The saturation field of the Hubbard model on the square lattice

Spin-½ electrons move on an infinite two-dimensional lattice. The bond vectors, in the lattice basis, are (1,0), (0,1). Each site has four bonds.

  H = −Σ_bonds t T_ij + Σ_sites U d_i,

with T_ij = Σ_σ (c†_iσ c_jσ + h.c.), n_i = n_i↑ + n_i↓ and d_i = n_i↑ n_i↓. Here t = 1 and U = 5. There is n = 1 electron per site. A field adds −ω times the total Sᶻ. What is the least ω = ω_c at which the state with all spins up is a ground state?

Bounds are rounded outwards (lower ones down, upper ones up), and Lanczos's values of Δ up. Percentages come from the printed bounds.

A lower bound on ω_c. The polarized state cannot hop, and is an eigenstate of H with energy 0 per site. If one flipped spin changes H by Δ, a dilute gas of them wins for ω < −Δ. Apply S⁻_i, summed over the cells R with phase exp(ik·R) at k = (π, π). Lanczos's recursion from this state has the diagonal elements 0, 5, 5, 5, 5 and squared couplings 16, 20, 15.2, 1636/95. Two vectors give Δ = 2.5 − √(6.25 + 16) ≤ −2.2169, and further ones −2.9466, −3.1847 and −3.2887.
A larger basis has every configuration, up to translation, that H reaches in a few steps from a flip within one site. With 145 of them, the lowest Δ is about 0.000 at k = (0, 0), −0.745 at (0, π/2), −1.403 at (0, π), −0.827 at (π/3, π/3), −2.542 at (2π/3, 2π/3), −2.488 at (π, π/2) and −3.376 at (π, π). At k = (π, π) the proved bounds are:
steps | configurations | ω_c is at least
1 | 5 | 2.2169
2 | 13 | 2.9466
3 | 25 | 3.1973
4 | 41 | 3.2969
6 | 85 | 3.3612
9 | 181 | 3.3788
12 | 313 | 3.3811
The flip can also fall apart. A hole at k = (π, π) changes H by at most −4.0000, and a distant down electron at k = (0, 0) by at most 1.0000, so ω_c ≥ 3, which is no better.

An upper bound. Spread the terms of one cell of H − ωSᶻ − μ Σ n_i over equivalent places in a cluster operator h. The whole is then a positive sum of symmetric copies of h, so if all spins up is lowest in each, it is an exact ground state. The table has the least ω for which this was proved, with each type of term's total shared equally and with the shares optimized. Sites are named by position, so 10 is the site at (1,0).
row | sites | bonds | equal weights | optimized | excess over 3.3811 | seconds
(a) | 00 01 | 1 | 5.882 | 5.882 | 74% | <0.1
(b) | 00 01 10 | 2 | 5.865 | 5.179 | 53% | <0.1
(c) | 00 01 10 11 | 4 | 4.849 | 4.849 | 43% | <0.1
(d) | 00 01 02 11 | 3 | 6.394 | 4.789 | 42% | <0.1
(e) | 00 01 02 10 11 | 5 | 5.273 | 4.580 | 35% | 0.3
(f) | 01 10 11 12 21 | 4 | 7.022 | 4.532 | 34% | 0.2
(g) | 00 01 02 10 11 12 | 7 | 4.819 | 4.416 | 31% | 0.7
(h) | 01 02 10 11 12 21 | 6 | 5.827 | 4.382 | 30% | 0.9
(i) | 00 01 02 10 11 12 21 | 8 | 5.326 | 4.269 | 26% | 3

Row (a), with sites numbered from 1 as listed, has bonds 12. At ω = 5.89 and μ = 1.063, take
  h = −2 T_12 + 5(d_1 + d_2)/2 − 1.063(n_1 + n_2)/2 − 5.89(Sᶻ_1 + Sᶻ_2)/2.
All spins up has −4.008. With Sᶻ lower by ½, 1, 3/2, … the lowest levels exceed that by about 0.004, 0.004, 2.95, 5.89. So ω_c ≤ 5.89. The table's 5.882 has a separate certificate, not shown, with less rounded coefficients.

Row (b) has bonds 12 13. At ω = 5.18 and μ = 3.333, take
  h = −2(T_12 + T_13)/2 + 3.589 d_1 + 1.411(d_2 + d_3)/2 − 2.072 n_1 − 1.261(n_2 + n_3)/2 − 2.59 Sᶻ_1 − 2.59(Sᶻ_2 + Sᶻ_3)/2.
All spins up has −5.923. The levels exceed that by about 0.009, 0.0004, 0.52, 1.19, 3.54, 5.18. So ω_c ≤ 5.18. The table's 5.179 has a separate certificate.

Row (g) has bonds 12 14 23 25 36 45 56. At ω = 4.42 and μ = 2.978, take
  h = −1.225(T_12 + T_23 + T_45 + T_56)/4 − 0.148(T_14 + T_36)/2 − 0.627 T_25 + 1.343(d_1 + d_3 + d_4 + d_6)/4 + 3.657(d_2 + d_5)/2 − 0.99(n_1 + n_3 + n_4 + n_6)/4 − 1.988(n_2 + n_5)/2 − 1.672(Sᶻ_1 + Sᶻ_3 + Sᶻ_4 + Sᶻ_6)/4 − 2.748(Sᶻ_2 + Sᶻ_5)/2.
All spins up has −5.188. The levels exceed that by about 0.01, 0.0007, 0.16, 0.31, 0.50, 0.66, 0.88, 1.10, 1.78, 2.17, 3.63, 4.42. So ω_c ≤ 4.42. The table's 4.416 has a separate certificate.

Row (h) has bonds 12 14 25 34 45 46. At ω = 4.39 and μ = 2.5, take
  h = −0.116(T_12 + T_25)/2 − 1.015(T_14 + T_45)/2 − 0.869(T_34 + T_46)/2 + 1.265(d_1 + d_5)/2 − 0.087 d_2 + 0.825(d_3 + d_6)/2 + 2.997 d_4 − 0.632(n_1 + n_5)/2 + 0.043 n_2 − 0.413(n_3 + n_6)/2 − 1.498 n_4 − 1.248(Sᶻ_1 + Sᶻ_5)/2 − 0.13 Sᶻ_2 − 0.949(Sᶻ_3 + Sᶻ_6)/2 − 2.063 Sᶻ_4.
All spins up has −4.695. The levels exceed that by about 0.00007, 0.001, 0.04, 0.14, 0.47, 0.58, 0.94, 1.08, 1.48, 1.62, 3.64, 4.39. So ω_c ≤ 4.39. The table's 4.382 has a separate certificate.

Row (i) is best, and equal weights reach only 4.819. Result: 3.3811 ≤ ω_c ≤ 4.269. So no larger complex can lie more than 0.8879 per flip below the best of the trial states. The upper bound comes from row (i), by a separate certificate that is not shown.